The first gap of a non-separable three-dimensional optical lattice, without searching the zone

An atom in the infinite continuum has H = −(∂x² + ∂y² + ∂z²) + V, of period 2π in each coordinate, with

V = −0.5 C₁ − 0.5 C₂ − 0.5 C₃ − 0.3 C₄ + 0.2 C₅ + 0.1 C₆ − 0.2 C₇ + 0.05 C₈
C₁ = cos x
C₂ = cos y
C₃ = cos z
C₄ = cos x cos y
C₅ = cos x cos z
C₆ = cos y cos z
C₇ = cos 2x cos z
C₈ = cos x cos y cos z

All quantities are dimensionless, and Eₙ(k) is the nth Bloch level. Bound Δ = min E₂(k) − max E₁(k).

Bounds are rounded outwards (lower ones down, upper ones up). Percentages and bounds on Δ come from the printed numbers.

First compare with separable potentials. For factors in [−1, 1], a product falls short of 1 by at most the sum of their shortfalls, and is at most the mean of their squares. Both bounds are exact at the origin:

−1 + cos x + cos y ≤ C₄ ≤ 1/2 + (1/4) cos 2x + (1/4) cos 2y
−1 + cos x + cos z ≤ C₅ ≤ 1/2 + (1/4) cos 2x + (1/4) cos 2z
−1 + cos y + cos z ≤ C₆ ≤ 1/2 + (1/4) cos 2y + (1/4) cos 2z
−1 + cos 2x + cos z ≤ C₇ ≤ 1/2 + (1/4) cos 4x + (1/4) cos 2z
−2 + cos x + cos y + cos z ≤ C₈ ≤ 1/2 + (1/6) cos 2x + (1/6) cos 2y + (1/6) cos 2z
V ≥ V₋ = −0.65 − 0.25 cos x − 0.075 cos 2x − 0.05 cos 4x − 0.35 cos y − 0.075 cos 2y − 0.15 cos z − 0.05 cos 2z
V ≤ V₊ = 0.675 − 0.8 cos x − (17/120) cos 2x − 0.8 cos y + (1/30) cos 2y − 0.7 cos z + (1/12) cos 2z

Their bands are sums of one-dimensional bands, whose edges are periodic or antiperiodic levels. Leaving out the constants:

axis | V₋: band 1 starts above | V₋: band 2 starts above | V₊: band 1 ends below
x | −0.033 | 0.370 | −0.242
y | −0.063 | 0.414 | −0.210
z | −0.012 | 0.323 | −0.139

So E₁ ≤ 0.675 − 0.242 − 0.21 − 0.139 = 0.084 and, exciting along z, E₂ ≥ −0.65 − 0.033 − 0.063 + 0.323 = −0.423. These bounds overlap, so they don't decide whether there is a gap.

Next put walls at x, y, z = ±π. Every Bloch state is allowed by free (Neumann) walls, and every state within hard (Dirichlet) walls obeys any Bloch condition. So at all k, E₂ is at least the second free level N₂, and E₁ at most the first hard level D₁. The box's states separate by parity. Term by term V ≥ −(0.5×1 + 0.5×1 + 0.5×1 + 0.3×1 + 0.2×1 + 0.1×1 + 0.2×1 + 0.05×1) = −2.35, and subdividing the cell proves V ≥ v = −1.66.

The factor cosⁿ(x/2) vanishes on the walls, and has ⟨−∂x²⟩ = n²/(8n − 4) and ⟨cos hx⟩ = n!²/[(n − h)!(n + h)!]. The product with n = 2, 2 and 1 has kinetic energy 1/3 + 1/3 + 1/4, and ⟨C₁⟩ = 2/3, ⟨C₂⟩ = 2/3, ⟨C₃⟩ = 1/2, ⟨C₄⟩ = 4/9, ⟨C₅⟩ = 1/3, ⟨C₆⟩ = 1/3, ⟨C₇⟩ = 1/12 and ⟨C₈⟩ = 2/9. So D₁ ≤ −0.038.

N₂ is the least of the second all-even free level and the other parities' lowest ones.

In large bases of sines and cosines, Ritz's method and a Schur complement, with V ≥ −1.66 on the omitted functions, give:

walls | first function | its energy | lowest level | second level
free | 1 | 0 | [−0.360, −0.359] | [0.697, 0.698]
free | sin(z/2) | 0.5 | [0.11616, 0.11617] | –
free | sin(y/2) | 0.5 | [0.276, 0.277] | –
free | sin(x/2) | 0.5 | [0.260, 0.261] | –
free | sin(y/2) sin(z/2) | 1.025 | [0.838, 0.839] | –
free | sin(x/2) sin(z/2) | 1.05 | [0.841, 0.842] | –
free | sin(x/2) sin(y/2) | 0.925 | [0.723, 0.724] | –
free | sin(x/2) sin(y/2) sin(z/2) | 1.49375 | [1.374, 1.375] | –
hard | cos(x/2) cos(y/2) cos(z/2) | 0.00625 | [−0.09330, −0.09329] | –

So N₂ ≥ 0.11616, from the sin(z/2) level, D₁ ≤ −0.09329, and Δ ≥ 0.20945. Conversely, E₂ ≤ 0.11617 at k = (0, 0, 1/2) and E₁ ≥ −0.09330 at (1/2, 1/2, 1/2), so Δ ≤ 0.20947. Reflected in the walls, a box's states are Bloch states, and here the walls lose nothing within the precision. Smaller bases, with at least one function for each level, fall short of that upper bound on Δ as follows.

kinetic energy up to | free functions | N₂ ≥ | D₁ ≤ | Δ ≥ | relative shortfall | time
1 | 11 | −0.71 | 0.01 | −0.72 | 444% | 39 ms
2.5 | 35 | 0.10 | 0.01 | 0.09 | 57% | 92 ms
5 | 78 | 0.1144 | −0.0913 | 0.2057 | 1.8% | 35 ms
10 | 184 | 0.11615 | −0.09327 | 0.20942 | 0.024% | 41 ms
20 | 471 | 0.11616 | −0.09329 | 0.20945 | 0.0095% | 67 ms

Moving one pair of walls to 0 and 2π gives N₂ ≥ −0.285 and D₁ ≤ 0.47 for x; N₂ ≥ −0.288 and D₁ ≤ 0.501 for y; N₂ ≥ −0.245 and D₁ ≤ 0.225 for z. Each of these fails to separate the bands.